Slowest relaxation of a stirred mixture of 3 species

N particles react by
2A ⇌ A + C, k = 1 forward, 1 back
2A ⇌ B + C, k = 1 forward, 1 back
A + B ⇌ B + C, k = 1 forward, 1 back
A + C ⇌ 2C, k = 1 forward, 1 back
2B ⇌ B + C, k = 1 forward, 1 back
B + C ⇌ 2C, k = 1 forward, 1 back
at rates k·nn′/N, or k·n(n − 1)/N for like reactants. Bound the master equation's least nonzero decay rate Δ, over all compositions, as N → ∞.

All bounds are rounded outwards (lower ones down, upper ones up). The percentage width comes from the printed bounds.

Write dp/dt = −Hp/N. Detailed balance holds at A:B:C = 1:1:1, so H is similar to a sum of positive terms hᵢⱼ, one for each pair of particles. Two particles: H = [[4,0,−1,0,−1,0], [0,1,0,0,−1,0], [−2,0,2,0,0,−2], [0,0,0,2,−1,0], [−2,−1,0,−2,4,−2], [0,0,−1,0,−1,4]] on AA,AB,AC,BB,BC,CC. So a pair term has norm at most 6.726.

Upper bounds. The fractions obey a′ = −3a² − ab + 3bc + c², b′ = a² − b² − bc + c², c′ = 2a² + ab + b² − 2bc − 2c². Near an equilibrium, linear observables are eigenfunctions up to an error of order 1/√N, so each nonzero eigenvalue x of the linearized dynamics is at least Δ. Its matrix is minus the Jacobian. For example, by composition A:B:C,
1:1:1 has [[7,−2,−5], [−2,3,−1], [−5,−1,6]]/3, x(3x² − 16x + 17) = 0, so Δ ≤ (8 − √13)/3 ≤ 1.46482.

Lower bounds. H² sums products of pair terms that coincide (≥ 0), share one particle (T) or are disjoint (R ≥ 0). If T + tR ≥ κH for n particles and some fixed t, averaging over the n-subsets of N particles gives T + tR(n − 3)/(N − 3) ≥ κH(N − 2)/(n − 2). For large N the left side is at most H², so Δ ≥ κ/(n − 2). For n = 3, κ is the least generalized eigenvalue away from the zero mode. On the class of connected states on which H acts:
AAA,AAB,AAC,ABB,ABC,ACC,BBB,BBC,BCC,CCC: H = [[12,0,−2,0,−1,0,0,0,0,0], [0,6,0,0,−2,0,0,−2,0,0], [−6,0,8,0,0,−4,0,0,−2,0], [0,0,0,4,−1,0,0,−2,0,0], [−6,−4,0,−2,7,−2,0,0,−4,0], [0,0,−4,0,−1,8,0,0,0,−6], [0,0,0,0,0,0,6,−2,0,0], [0,−2,0,−2,0,0,−6,10,−4,0], [0,0,−2,0,−2,0,0,−4,12,−6], [0,0,0,0,0,−2,0,0,−2,12]], T = [[102,2,−28,0,−11,6,0,0,8,0], [6,24,0,4,−15,2,6,−16,12,0], [−84,0,60,0,9,−40,0,6,−24,24], [0,4,0,12,−5,0,6,−18,10,0], [−66,−30,18,−10,42,−14,0,18,−54,30], [18,2,−40,0,−7,58,0,0,16,−84], [0,2,0,2,0,0,30,−20,6,0], [0,−16,6,−18,9,0,−60,84,−60,18], [24,12,−24,10,−27,16,18,−60,118,−96], [0,0,8,0,5,−28,0,6,−32,108]], κ = 0.7802
So Δ ≥ 0.780.

Lower bounds on Δ as n grows. Knabe's version uses only the n-particle gap ε and the pair term's norm, and the other columns are κ/(n − 2):
n | largest matrix | gap ε of H ≥ | Knabe (ε − 6.726)/(n − 2) | t = 0 | t = 1 | t = 100 | seconds
3 | 10 | 2.63 | none | 0.780 | 0.780 | 0.780 | 0.02
4 | 15 | 4.135 | none | 0.969 | 1.08 | 1.448 | 0.03
5 | 21 | 5.616 | none | 1.06 | 1.20 | 1.4568 | 0.02
7 | 36 | 8.56 | 0.3668 | 1.16 | 1.29 | 1.4608 | 0.03
10 | 66 | 12.96 | 0.779 | 1.24 | 1.35 | 1.4625 | 0.04
15 | 136 | 20.29 | 1.04 | 1.31 | 1.396 | 1.4635 | 0.1
25 | 351 | 34.94 | 1.22 | 1.371 | 1.425 | 1.46409 | 0.7

So 1.46409 ≤ Δ ≤ 1.46482, a width of 0.050% of the upper bound. A worst state (uncertified) at n = 25, t = 100 has mean composition 32:35:33%, against 33:33:33% (100% in all before rounding) for the best equilibrium above.